Low levels of a sum of two powers in six dimensions, bounded by tangent power laws

In the continuum in six dimensions, H = −∇² + V(r) (ħ = 1, mass ½), with V(r) = r^(2/3) − 15/r^(2/3). A level (n,ℓ) has n radial nodes and angular momentum ℓ. Bound (0,0), (0,1), (1,0), (0,2), (1,1), (0,3), (2,0), (0,4) and (1,3), with errors relative to each level's kinetic energy.

Bounds are rounded outwards (lower ones down, upper ones up). Errors and gaps come from the printed numbers.

Here V′ = 10/r^(5/3) + 2/(3r^(1/3)) is positive, and V″ = −2(75 + r^(4/3))/(9r^(8/3)). If V is a convex function of h(r), each tangent c + a h lies below V and bounds every level from below, by min–max. Concavity gives upper bounds. Any contact radius t is valid. The tables round the best t, and give the tangent's a and c, the level in the potential a h, and the bound that results. Errors are measured from the middle of the node count's intervals, in the last table.

For h = −1/r, rV″ + 2V′ = 10(3 + r^(4/3))/(9r^(5/3)) is positive, so V is convex in h. Then a = 10t^(1/3) + 2t^(5/3)/3 and c = 5t^(2/3)/3 − 5/t^(2/3). The Coulomb levels give E ≥ c − 0.25a²/N², with N = n + ℓ + 2.5. This is best where t³V′ = 10t^(4/3) + 2t^(8/3)/3 equals 2N².
level | N | t | a | c | level of a h | lower | error
(0,0) | 2.5 | 1.12 | 11.19 | −2.839 | −5.009 | −7.85 | 8.0%
(0,1) | 3.5 | 1.77 | 13.8231 | −0.978 | −3.900 | −4.88 | 6.5%
(1,0) | 3.5 | 1.77 | 13.8231 | −0.978 | −3.900 | −4.88 | 20%
(0,2) | 4.5 | 2.5 | 16.642 | 0.356 | −3.419 | −3.07 | 5.9%
(1,1) | 4.5 | 2.5 | 16.642 | 0.356 | −3.419 | −3.07 | 17%
(0,3) | 5.5 | 3.2 | 19.369 | 1.317 | −3.100 | −1.79 | 5.4%
(2,0) | 4.5 | 2.5 | 16.642 | 0.356 | −3.419 | −3.07 | 28%
(0,4) | 6.5 | 3.8 | 21.7739 | 2.00528 | −2.80534 | −0.81 | 5.1%
(1,3) | 6.5 | 3.8 | 21.7739 | 2.00528 | −2.80534 | −0.81 | 14%

For h = r², rV″ − V′ = −8(30 + r^(4/3))/(9r^(5/3)) is negative, so V is concave in h. Then a = 5/t^(8/3) + 1/(3t^(4/3)) and c = 2t^(2/3)/3 − 20/t^(2/3). The oscillator gives E ≤ c + M√a, with M = 4n + 2ℓ + 6. This is best where t³V′ = 10t^(4/3) + 2t^(8/3)/3 equals 0.5M².
level | M | t | a | c | level of a h | upper | error
(0,0) | 6 | 1.44 | 2.0959 | −14.834 | 8.686 | −6.14 | 27%
(0,1) | 8 | 2.1 | 0.8153 | −11.103 | 7.224 | −3.87 | 20%
(1,0) | 10 | 2.8 | 0.4055 | −8.743 | 6.368 | −2.37 | 46%
(0,2) | 10 | 2.8 | 0.4055 | −8.743 | 6.368 | −2.37 | 15%
(1,1) | 12 | 3.5 | 0.2398 | −7.139 | 5.876 | −1.26 | 37%
(0,3) | 12 | 3.5 | 0.2398 | −7.139 | 5.876 | −1.26 | 12%
(2,0) | 14 | 4.2 | 0.15808 | −5.948 | 5.566 | −0.38 | 52%
(0,4) | 14 | 4.2 | 0.15808 | −5.948 | 5.566 | −0.38 | 9.9%
(1,3) | 16 | 4.9 | 0.11224 | −5.009 | 5.360 | 0.36 | 26%

For h = r, V″ = −2(75 + r^(4/3))/(9r^(8/3)) is negative, so V is concave in h. Then a = 10/t^(5/3) + 2/(3t^(1/3)) and c = t^(2/3)/3 − 25/t^(2/3). By scaling, E ≤ c + ε a^(2/3), where ε is a node-count bound for −∇² + r.
level | ε | t | a | c | level of a h | upper | error
(0,0) | 3.8176 | 1.35 | 6.6675 | −20.060 | 13.524 | −6.53 | 19%
(0,1) | 4.6582 | 2 | 3.6789 | −15.220 | 11.101 | −4.11 | 13%
(1,0) | 5.263 | 2.6 | 2.5189 | −12.592 | 9.743 | −2.84 | 34%
(0,2) | 5.4291 | 2.7 | 2.389 | −12.247 | 9.702 | −2.54 | 10%
(1,1) | 5.9858 | 3.2 | 1.8915 | −10.789 | 9.155 | −1.63 | 26%
(0,3) | 6.1487 | 3.4 | 1.744 | −10.303 | 8.909 | −1.39 | 7.8%
(2,0) | 6.5416 | 3.8 | 1.508 | −9.455 | 8.602 | −0.85 | 38%
(0,4) | 6.8285 | 4.1 | 1.3687 | −8.905 | 8.418 | −0.48 | 6.4%
(1,3) | 7.3215 | 4.6 | 1.18682 | −8.1166 | 8.2071 | 0.10 | 17%

A validated node count gives the true levels. They are shown with the gap between the best bounds above, the uncertified kinetic energy and mean radius, and the local power 1 + rV″/V′ there:
level | E between | envelope gap | ⟨T⟩ | ⟨r⟩ | power
(0,0) | −7.458 and −7.457 | 27% | 4.91 | 1.32 | −0.55
(0,1) | −4.628 and −4.627 | 20% | 3.88 | 1.99 | −0.48
(1,0) | −4.129 and −4.128 | 53% | 3.82 | 2.39 | −0.43
(0,2) | −2.874 and −2.873 | 16% | 3.35 | 2.68 | −0.40
(1,1) | −2.499 and −2.498 | 43% | 3.34 | 3.11 | −0.36
(0,3) | −1.627 and −1.626 | 13% | 3.05 | 3.38 | −0.33
(2,0) | −2.128 and −2.127 | 67% | 3.33 | 3.52 | −0.32
(0,4) | −0.664 and −0.663 | 11% | 2.87 | 4.07 | −0.26
(1,3) | −0.396 and −0.395 | 31% | 2.89 | 4.52 | −0.22

Of the eight steps between these levels in order of energy, the envelopes prove (0,0) < (0,1) and (0,3) < (0,4).